Squares of spin sums for a Heisenberg magnet on a graph of six sites and ten bonds

Site i has spin sᵢ and spin vector Sᵢ (ħ = 1). Enclose the lowest eigenvalue E₀ of
  (a) H = S₁·S₂ + S₁·S₃ + S₂·S₃ + S₂·S₄ + S₂·S₅ + S₂·S₆ + S₃·S₄ + S₃·S₅ + S₃·S₆ + S₅·S₆, with all spins 3/2
  (b) H = S₁·S₂ + S₁·S₃ + S₂·S₃ + S₂·S₄ + S₂·S₅ + S₂·S₆ + S₃·S₄ + S₃·S₅ + S₃·S₆ + S₅·S₆, with spin 3/2 on sites 1 and 4; 5/2 on sites 2, 3, 5 and 6

Percentages come from the printed numbers, and those for product states are rounded up.

(a) Each Sᵢ² is a number, so any diagonal may be added to the matrix of couplings. The diagonal (2, 3, 3, 2, 1, 1) makes it positive semidefinite:
  2H + 2S₁² + 3S₂² + 3S₃² + 2S₄² + S₅² + S₆² = (1/2)(2S₁ + S₂ + S₃)² + (1/2)(S₂ + S₃ + 2S₄)² + (1/2)(2S₂ + S₅ + S₆)² + (1/2)(2S₃ + S₅ + S₆)².
So E₀ ≥ −[2·(15/4) + 3·(15/4) + 3·(15/4) + 2·(15/4) + 15/4 + 15/4]/2 = −45/2 = −22.5. Not every square can vanish:
  (2S₁ + S₂ + S₃)² ≥ 3. With A = S₁ and B = S₂ + S₃ it equals 2(A + B)² + 2A² − B², which is least when A + B, A and B have the spins 1/2, 3/2 and 2.
  (S₂ + S₃ + 2S₄)² ≥ 3. With A = S₂ + S₃ and B = S₄ it equals 2(A + B)² − A² + 2B², which is least when the spins are 1/2, 2 and 3/2.
  (2S₂ + S₅ + S₆)² ≥ 3. With A = S₂ and B = S₅ + S₆ it equals 2(A + B)² + 2A² − B², which is least when the spins are 1/2, 3/2 and 2.
  (2S₃ + S₅ + S₆)² ≥ 3. With A = S₃ and B = S₅ + S₆ it equals 2(A + B)² + 2A² − B², which is least when the spins are 1/2, 3/2 and 2.
This adds [(1/2)·3 + (1/2)·3 + (1/2)·3 + (1/2)·3]/2, and E₀ ≥ −39/2 = −19.5.

For an upper bound, take coherent spins in a plane, with sites 1 to 6 at 0°, 180°, 180°, 0°, 0°, 0°. Each bond gives its coupling times sᵢsⱼ times a cosine. Leaving out any zeros, ⟨H⟩ = (9/4)·(−1) + (9/4)·(−1) + 9/4 + (9/4)·(−1) + (9/4)·(−1) + (9/4)·(−1) + (9/4)·(−1) + (9/4)·(−1) + (9/4)·(−1) + 9/4 = −27/2 = −13.5. For classical vectors of lengths sᵢ the same identity gives H ≥ −27/2, so this is a classical ground state.

To do better, take the state with
  S₁ + S₄ + S₅ + S₆ (spin 6) and S₂ + S₃ (spin 3) coupled to spin 3 up, with scalar product −21 and ⟨S₁ᶻ⟩ = ⟨S₄ᶻ⟩ = ⟨S₅ᶻ⟩ = ⟨S₆ᶻ⟩ = 21/16, ⟨S₂ᶻ⟩ = ⟨S₃ᶻ⟩ = −9/8
In a group of sites at its largest spin p, Sᵢ acts as sᵢ/p times the group's spin, and an inner bond gives sᵢsⱼ. The moments follow from a rule: if spins p and q are coupled to total spin S with Sᶻ = S, the first has the mean z component [S(S+1) + p(p+1) − q(q+1)]/(2S + 2). This gives ⟨H⟩ = −21/8 − 21/8 + 9/4 − 21/8 − 21/8 − 21/8 − 21/8 − 21/8 − 21/8 + 9/4 = −33/2 = −16.5.

Hence −19.5 ≤ E₀ ≤ −16.5, a gap of 18% of the trial energy's depth below the spectrum's mean (at 0). Numerically (uncertified) E₀ ≈ −16.5000, so the lower bound has all of the slack.

(b) The diagonal (4, 2, 2, 4, 1, 1) makes the couplings positive semidefinite:
  2H + 4S₁² + 2S₂² + 2S₃² + 4S₄² + S₅² + S₆² = (1/4)(4S₁ + S₂ + S₃)² + (1/4)(S₂ + S₃ + 4S₄)² + (S₂ + S₃ + S₅ + S₆)² + (1/2)(S₂ − S₃)².
So E₀ ≥ −[4·(15/4) + 2·(35/4) + 2·(35/4) + 4·(15/4) + 35/4 + 35/4]/2 = −165/4 = −41.25. Also
  (4S₁ + S₂ + S₃)² ≥ 18. With A = S₁ and B = S₂ + S₃ it equals 4(A + B)² + 12A² − 3B², which is least when the spins are 7/2, 3/2 and 5.
  (S₂ + S₃ + 4S₄)² ≥ 18. With A = S₂ + S₃ and B = S₄ it equals 4(A + B)² − 3A² + 12B², which is least when the spins are 7/2, 5 and 3/2.
  (S₂ − S₃)² ≥ 5. With A = S₂ and B = S₃ it equals −(A + B)² + 2A² + 2B², which is least when the spins are 5, 5/2 and 5/2.
This adds [(1/4)·18 + (1/4)·18 + (1/2)·5]/2, and E₀ ≥ −71/2 = −35.5.

For an upper bound, take coherent spins in a plane, with sites 1 to 6 at 0°, 180°, 180°, 0°, 0°, 0°. Then ⟨H⟩ = (15/4)·(−1) + (15/4)·(−1) + 25/4 + (15/4)·(−1) + (25/4)·(−1) + (25/4)·(−1) + (15/4)·(−1) + (25/4)·(−1) + (25/4)·(−1) + 25/4 = −55/2 = −27.5. For classical vectors the same identity gives H ≥ −111/4, so no product state is more than 1.0% deeper.

To do better, take the state with
  S₁ + S₄ + S₅ + S₆ (spin 8) and S₂ + S₃ (spin 5) coupled to spin 3 up, with scalar product −45 and ⟨S₁ᶻ⟩ = ⟨S₄ᶻ⟩ = 81/64, ⟨S₂ᶻ⟩ = ⟨S₃ᶻ⟩ = −15/8, ⟨S₅ᶻ⟩ = ⟨S₆ᶻ⟩ = 135/64
This gives ⟨H⟩ = −135/32 − 135/32 + 25/4 − 135/32 − 225/32 − 225/32 − 135/32 − 225/32 − 225/32 + 25/4 = −65/2 = −32.5.

Hence −35.5 ≤ E₀ ≤ −32.5, a gap of 9.2% of the trial energy's depth below the spectrum's mean (at 0). Numerically E₀ ≈ −32.5000, so the lower bound has all of the slack.